Three-photon Rabi model with a Kerr term: can a converged truncation be trusted?

A doublet (σz = ±1, σ₊ = σ₋† = |↑⟩⟨↓|) couples to an untruncated oscillator a. In units of a's quantum,
H = a†a + 1.5σz + 0.002a†²a² + 0.05(a³ + a†³)(σ₊ + σ₋).
Among the states that H connects to |2,↓⟩ (two quanta), the lowest level seems to settle when a few are kept. Is that plateau the sector's ground energy?

Bounds are rounded outwards (lower ones down, upper ones up). Gaps and percentages come from the printed numbers.

a³σ₊ annihilates |2,↓⟩, and a†³σ₊ and a†³σ₋ alternately generate |2,↓⟩, |5,↑⟩, |8,↓⟩, |11,↑⟩, |14,↓⟩, …. In this chain d(n) = ⟨n|H|n⟩ and β(n) = ⟨n−1|H|n⟩², counting sites from 0.
|6j+2,↓⟩: d(2j) = (6j+2) − 1.5 + 0.002(6j+2)(6j+1) = 0.072j² + 6.036j + 0.504, β(2j) = 0.0025(6j+2)(6j+1)(6j).
|6j+5,↑⟩: d(2j+1) = (6j+5) + 1.5 + 0.002(6j+5)(6j+4) = 0.072j² + 6.108j + 6.54, β(2j+1) = 0.0025(6j+5)(6j+4)(6j+3).
Thus d = 0.504, 6.54, 6.612, 12.72, 12.864, 19.044, 19.26, 25.512, … and β = 0, 0.15, 0.84, 2.475, 5.46, 10.2, 17.1, 26.565, ….

Cut after sites 1, 2, 3, 4, 6 and 8, the chain gives the upper bounds 0.47925059, 0.47868082, 0.47866094, 0.47866017, 0.47866013 and 0.47866013.

Further along, a flat wave of alternating sign has about this energy:
n | (d(n) + d(n+1))/2 | β(n+1) | β(n+2) | mean d minus both √β
2 | 9.666 | 2.475 | 5.46 | 5.76
4 | 15.954 | 10.2 | 17.1 | 8.63
10 | 35.682 | 98.175 | 126.54 | 14.5
20 | 71.442 | 655.2 | 751.74 | 18.4
40 | 153.762 | 4766.25 | 5120.64 | 13.2
100 | 487.122 | 70235.4 | 72335.34 | −46.8
200 | 1330.722 | 550870.65 | 559119.84 | −159
400 | 4097.922 | 4363341.15 | 4396038.84 | −87.6

For any weight q > 0, a link can lower the energy by at most qψ(n)² + (β/q)ψ(n−1)², by a completed square. So H ≥ diag R, with R(n) = d(n) − q(n) − β(n+1)/q(n+1) and q(0) = 0. The weights q(2j) = 0.00125(6j+2)(6j+1) and q(2j+1) = 0.00125(6j+5)(6j+4) give, for n ≥ 1,
R(2j) = 0.072j² + 6.036j + 0.504 − 0.00125(6j+2)(6j+1) − 2(6j+3) = 0.027j² − 5.9865j − 5.4985,
R(2j+1) = 0.072j² + 6.108j + 6.54 − 0.00125(6j+5)(6j+4) − 2(6j+6) = 0.027j² − 5.9595j − 5.485.
So the lowest energy is E ≥ R(222) = −337.333.

Now keep up to 375 sites exact. Positive Schur pivots on those sites prove each lower bound. With S = d(0) − E ≈ 185:
last site kept | lower (pivots) | upper (chain cut there) | gap/S | time
46 | −338 (tail) | 1 | 1.8 | 9 ms
90 | −338 (tail) | −16 | 1.7 | 10 ms
150 | −338 (tail) | −84 | 1.4 | 20 ms
219 | −338 (tail) | −150 | 1.0 | 20 ms
294 | −303 | −182 | 0.65 | 30 ms
374 | −184.48676 | −184.48656 | 1.1e-6 | 50 ms
(tail): set by the least R further out.

So the plateau is misleading: E lies at least 184.96 below 0.47866013. The last trial state peaks on site 276, |830,↓⟩, with ⟨a†a⟩ ≈ 831 and ⟨σz⟩ ≈ −0.001, where the chain cut after site 8 has ⟨a†a⟩ ≈ 2.01 and ⟨σz⟩ ≈ −0.991 (uncertified). The first bound is short by 83% of S.